Pair binding on a seven-site cluster with 13 bonds in the repulsive Hubbard model, over a range of U

The seven sites have one orbital each, and the 13 bonds are 1–2–…–7, 2–4, 2–5, 2–6, 3–6, 3–7, 4–7 and 5–7. The Hamiltonian is H = −t Σ hᵢⱼ + U Σ nᵢ↑nᵢ↓, where hᵢⱼ = Σσ (c†ᵢσ cⱼσ + h.c.) hops along a bond. Here t = 1, so energies are in units of t.

E(N) is the lowest energy of this finite model with N electrons, and Δ = E(6) + E(4) − 2E(5) is negative when a pair binds. What is its sign throughout 3 ≤ U ≤ 6?

Lower bounds are rounded down, intervals where Δ's sign is proved are rounded inwards, and those that contain a change of sign outwards. Percentages come from the printed intervals.

The one-electron levels are −4.043, −0.743, 0 (twice), 0.612, 2 and 2.174, so five free electrons leave an open shell, with one in the two orbitals at 0. Values on a grid prove nothing in between, but each E is a minimum of functions linear in U, and so is concave. It therefore lies above the chord through any two lower bounds, between their points, and below the straight line ⟨H(U)⟩ of any one trial state, whose slope is that state's number of doubly occupied sites. The lower bounds below come from verified Cholesky factorizations (the numbers of multiplets are 441 for N = 4, 735 for N = 5 and 1225 for N = 6; 1.1 s in all), and the lines from the lowest state at each point, rounded upwards.

U | E(4) ≥ | line above E(4) | E(5) ≥ | line above E(5) | E(6) ≥ | line above E(6)
3 | −8.0466 | −9.0721 + 0.3419U | −7.6407 | −8.9784 + 0.446U | −7.2642 | −8.8908 + 0.5423U
3.5 | −7.8856 | −8.947 + 0.3034U | −7.4300 | −8.8228 + 0.398U | −7.0070 | −8.7141 + 0.4878U
4 | −7.7424 | −8.8233 + 0.2703U | −7.2418 | −8.666 + 0.3561U | −6.7754 | −8.5354 + 0.4401U
4.5 | −7.6145 | −8.7029 + 0.2419U | −7.0858 | −8.2046 + 0.2487U | −6.5660 | −8.3577 + 0.3982U
5 | −7.4998 | −8.5872 + 0.2175U | −6.9666 | −8.1091 + 0.2286U | −6.3763 | −8.1832 + 0.3614U
6 | −7.3420 | −8.168 + 0.1377U | −6.7559 | −7.9212 + 0.1943U | −6.0467 | −7.8487 + 0.3004U

The lines above E(5) from U = 5 and 6 meet at U ≈ 5.4781, at a height of −6.8568. The rival chord, under the mean of E(4) and E(6), is at −6.8215 there and clears both ends too, so Δ > 0 on that whole interval. Between U = 4.5 and 5, the chord under E(5) minus the line −8.5303 + 0.32005U above the mean of E(4) and E(6) goes from 0.004275 to −0.03655, which gives Δ < 0 from 4.5 up to 4.55. Between U = 5 and 4.5, the chord under the mean of E(4) and E(6) minus the line −8.1091 + 0.2286U above E(5) goes from 0.02805 to −0.00985, which gives Δ > 0 from 5 down to 4.630. The points were chosen one at a time, each near the middle of a long stretch that was still open. Using every interval's chords and the lines from its two ends, they decide this much:

point added | proved | share of the range left open
3 and 6 | Δ < 0 on (3, 3.09); Δ > 0 on (5.52, 6) | 81%
4 | Δ < 0 on (3, 3.33) and (3.62, 4.14); Δ > 0 on (5.31, 6) | 49%
5 | Δ < 0 on (3, 3.33) and (3.62, 4.2); Δ > 0 on (4.7, 6) | 26%
4.5 | Δ < 0 on (3, 3.33) and (3.62, 4.55); Δ > 0 on (4.59, 6) | 11%
3.5 | Δ < 0 on (3, 4.55); Δ > 0 on (4.59, 6) | 1.3%

Δ changes sign somewhere in 4.55 ≤ U ≤ 4.59. Repulsion alone thus binds a pair here: at U = 4, two copies of the cluster gain at least 0.0335 (in units of t) by holding 4 and 6 electrons instead of 5 each.